CH₃ torsion in 2-chloro-5-methylfuran: the A–E splitting

The CH₃ group of 2-chloro-5-methylfuran (SMILES Cc1ccc(Cl)o1) turns about its C–C bond. In cm⁻¹, on 2π-periodic functions,

H = −5.42 d²/dφ² + V, V = 398(1 − cos 3φ)/2 − 13(1 − cos 6φ)/2.

V was fitted to MP2/def2-TZVP energies along a relaxed scan, and F = 5.42 comes from the reduced moment of inertia; the rounded numbers define H.

H mixes the waves exp(imφ) only within a class of m modulo 3. Let E_A and E_E be the lowest levels for m ≡ 0 and m ≡ 1, and bound δ = E_E − E_A. All claims are about this model, not about experiment.

Bounds, including derived ones, are rounded outwards (lower ones down, upper ones up). Widths, ratios and the difference of two Ritz values come from the printed numbers.

With c = cos 3φ, V = 186 − 199c + 13c² ≥ 0. The positive function exp(bc) has local energy Hψ/ψ = V + 48.78(bc − b²(1 − c²)). At b = 1.2 that is 115.7568 − 140.464c + 83.2432c², least at c = 0.844, so by Barta's inequality both levels are at least 56.50.

In plane waves the diagonal is 5.42m² + 192.5, and m is coupled to m ± 3 by −99.5 and to m ± 6 by 3.25. For E_E keep the 5 waves m = −5, −2, 1, 4, 7, whose diagonal entries are 328, 214.18, 197.92, 279.22, 458.08. The lowest eigenvector of this block is about (0.214, 0.591, 0.690, 0.348, 0.082), and gives E_E ≤ 63.91.

Since V ≥ 0 and E_E ≤ 64, on the omitted waves H − E_E is at least the diagonal matrix 5.42m² − 64, which is 282.88 at m = −8, 478 at m = 10, 591.82 at m = −11 and 851.98 at m = 13, and larger beyond. Eliminating them (a Schur complement) therefore takes at most Σₘ H_am H_mb/(5.42m² − 64) from the block, as a matrix in a and b. The corners lose 99.5²/282.88 + 3.25²/591.82 = 35.016 at m = −5 and 99.5²/478 + 3.25²/851.98 = 20.724 at m = 7; the off-diagonal entries beside them lose −1.14 and −0.677, and the diagonal loses 0.0373 at m = −2 and 0.0221 at m = 4. With 62.25 subtracted from its diagonal, the lowered block has the positive pivots 230.7, 110.0, 48.08, 22.78, 0.95. So E_E ≥ 62.25.

Keeping more waves of least |m| in each class gives:

waves | E_A | E_E | δ | width/final δ | time
1 | ≤ 192.5 | ≤ 198.0 | no bound | – | 2 ms
3 | [39, 76] | [−10, 79] | [−86, 40] | 9900 | 8 ms
5 | [62.637, 63.491] | [62.25, 63.91] | [−1.3, 1.3] | 200 | 20 ms
7 | [62.9344, 62.9435] | [62.943, 62.968] | [−0.001, 0.034] | 2.7 | 30 ms
9 | [62.936378, 62.936405] | [62.94910, 62.94922] | [0.01269, 0.01285] | 0.013 | 50 ms
11 | [62.93638195, 62.93638196] | [62.94912388, 62.94912399] | [0.01274192, 0.01274204] | 9.4×10⁻⁶ | 60 ms

With 1 wave the omitted floor, 48.78 at |m| = 3, is not above the rounded upper bound 192.5, so E_A has no Schur bound. Barta's bound misses E_A by 6.4, or 500 times δ, and the Schur bound overtakes it with 5 waves. The two levels' brackets separate with 9 waves. The difference of two Ritz values is no bound: with 5 waves it is 0.42. For 2-chloro-5-methylfuran the splitting is 381.99 to 382.00 MHz, 0.00235 of the free rotor's value 5.42 cm⁻¹.

Changing one thing at a time:

change | waves | E_A | δ | lower end/0.01274192
CD₃ (F = 2.79) | 15 | [45.618, 45.619] | [0.0001346, 0.0001347] | 0.0106
CT₃ (F = 1.91) | 17 | [37.900, 37.901] | [4.785×10⁻⁶, 4.786×10⁻⁶] | 0.000376
cos 6φ term dropped | 13 | [66.456, 66.457] | [0.0113053, 0.0113054] | 0.887
coefficient 398 lowered to 340 | 11 | [57.428, 57.429] | [0.02671, 0.02672] | 2.10
coefficient 398 raised to 460 | 13 | [68.368, 68.369] | [0.006052, 0.006053] | 0.475

Without the term in cos 6φ H is Mathieu's operator with q = 398/48.78 ≈ 8.15908. The deep-well formula 292.68·√(2/π)·q^(3/4)·exp(−4√q) gives 0.01230, which is 1.09 times the certified 0.0113053.

Gaps and ratios use the printed bounds unless stated. Intermediate decimals and uncertified values are each rounded from full precision. The final splitting is the row with 11 waves.